Where the heavier nuclei go in HeH₅⁶⁺ as a piece of the simple cubic lattice

Sites 1–6 are fixed at (0,0,0), (0,1,0), (0,1,1), (1,1,1), (2,1,1) and (2,2,1), in units of 0.7. Arrangement I has He on 1; II has He on 2; III has He on 3; IV has He on 4; V has He on 5; VI has He on 6. The other sites hold protons. An electron in ℝ³ has H = −½Δ − Σ Zᵢ/rᵢ in atomic units, Zᵢ being the 6 charges and rᵢ its distances to them. How do I, II, III, IV, V and VI rank by the ground energy E, and by E + U with the nuclear repulsion U?

Bounds are rounded outwards (lower ones down, upper ones up). Differences and the percentage come from the printed bounds.

First, each one's point group, its repulsion, and the upper bound from an atomic orbital exp(−Zᵢrᵢ) on the best site:
I (C₁): U = 6/0.7 + 4/√0.98 + 2/√1.47 + 1/1.4 + 2/√2.45 + 3/√2.94 + 2/2.1 is in [18.955666, 18.955667]. Site 1 feels the potential 1/0.7 + 1/0.990 + 1/1.21 + 1/1.71 + 1/2.1 ≈ 4.33, and gives E ≤ −6.03.
II (C₁): U = 7/0.7 + 4/√0.98 + 1/√1.47 + 1/1.4 + 3/√2.45 + 3/√2.94 + 1/2.1 is in [19.722137, 19.722138]. Site 2 feels the potential 2/0.7 + 1/0.990 + 1/1.57 + 1/1.71 ≈ 5.09, and gives E ≤ −6.60.
III (C₁): U = 7/0.7 + 4/√0.98 + 1/√1.47 + 2/1.4 + 3/√2.45 + 2/√2.94 + 1/2.1 is in [19.853211, 19.853212]. Site 3 feels the potential 2/0.7 + 1/0.990 + 1/1.4 + 1/1.57 ≈ 5.22, and gives E ≤ −6.73.
IV (C₁): U = 7/0.7 + 5/√0.98 + 2/√1.47 + 1/1.4 + 2/√2.45 + 2/√2.94 + 1/2.1 is in [20.334987, 20.334988]. Site 4 feels the potential 2/0.7 + 2/0.990 + 1/1.21 ≈ 5.70, and gives E ≤ −7.14.
V (C₁): U = 7/0.7 + 3/√0.98 + 1/√1.47 + 2/1.4 + 3/√2.45 + 3/√2.94 + 1/2.1 is in [19.426270, 19.426271]. Site 5 feels the potential 2/0.7 + 1/1.4 + 1/1.57 + 1/1.71 ≈ 4.79, and gives E ≤ −6.35.
VI (C₁): U = 6/0.7 + 4/√0.98 + 1/√1.47 + 1/1.4 + 3/√2.45 + 3/√2.94 + 2/2.1 is in [18.769756, 18.769757]. Site 6 feels the potential 1/0.7 + 1/0.990 + 1/1.57 + 1/1.71 + 1/2.1 ≈ 4.14, and gives E ≤ −5.86.

By Lieb's monotonicity theorem, E can't fall if none of the 15 distances shrinks. No matching of equal nuclei does that for any two of I, II, III, IV, V and VI.

Write E = −k²/2. Relative to −½Δ + k²/2, each k/rᵢ has the eigenvalue 1/n on the nth shell of Sturmians (hydrogen orbitals with exponent k) about its site. Raising these to 1/(N+1) past shell N can only strengthen the attraction, and dropping them only weaken it, so finite matrices enclose E (Birman–Schwinger). The table has these enclosures, and how many of the 15 pairs they order.
N | I | II | III | IV | V | VI | by E | by E+U | time
2 | [−7.70, −5.33] | [−8.00, −5.63] | [−8.03, −5.70] | [−8.09, −5.82] | [−7.84, −5.38] | [−7.59, −5.14] | 0 | 0 | 0.1 s
4 | [−6.99, −6.65] | [−7.33, −6.97] | [−7.43, −7.11] | [−7.59, −7.35] | [−7.12, −6.80] | [−6.82, −6.51] | 7 | 10 | 0.3 s
6 | [−6.921, −6.841] | [−7.263, −7.176] | [−7.368, −7.293] | [−7.544, −7.484] | [−7.055, −6.973] | [−6.759, −6.683] | 15 | 13 | 0.8 s
8 | [−6.907, −6.874] | [−7.248, −7.213] | [−7.355, −7.323] | [−7.534, −7.507] | [−7.041, −7.006] | [−6.745, −6.714] | 15 | 13 | 4.8 s

N = 8 leaves open I/VI, II/III in E + U. The ground state is invariant under its point group, and the same shells give a floor ρ under the second invariant level. So an invariant Gaussian trial function with variance σ² has Temple's E ≥ ⟨H⟩ − σ²/(ρ − ⟨H⟩).
I: 678 functions (27 s) give E ≤ ⟨H⟩ ≤ −6.8954759 and σ² ≤ 0.000142; with ρ = −5.32, E(I) ≥ −6.8954759 − 0.000142/1.5754759 ≥ −6.895567.
II: 678 functions (29 s) give E ≤ ⟨H⟩ ≤ −7.235695 and σ² ≤ 0.000216; with ρ = −5.32, E(II) ≥ −7.235695 − 0.000216/1.915695 ≥ −7.23581.
III: 678 functions (27 s) give E ≤ ⟨H⟩ ≤ −7.343505 and σ² ≤ 0.000218; with ρ = −5.19, E(III) ≥ −7.343505 − 0.000218/2.153505 ≥ −7.34361.
VI: 678 functions (33 s) give E ≤ ⟨H⟩ ≤ −6.733702 and σ² ≤ 0.000178; with ρ = −5.46, E(VI) ≥ −6.733702 − 0.000178/1.273702 ≥ −6.73385.

With the best bounds above, the differences in E are III − IV in [0.163, 0.191], II − III in [0.10769, 0.10792], V − II in [0.194, 0.230], I − V in [0.110, 0.146] and VI − I in [0.16162, 0.16187]. So IV < III < II < V < I < VI. The widest enclosure is 4.5% of the least difference between IV and VI, 0.77315. The differences in E + U are I − VI in [0.02404, 0.02429], V − I in [0.325, 0.361], II − V in [0.066, 0.102], III − II in [0.02315, 0.02338] and IV − III in [0.291, 0.319]. So VI < I < V < II < III < IV.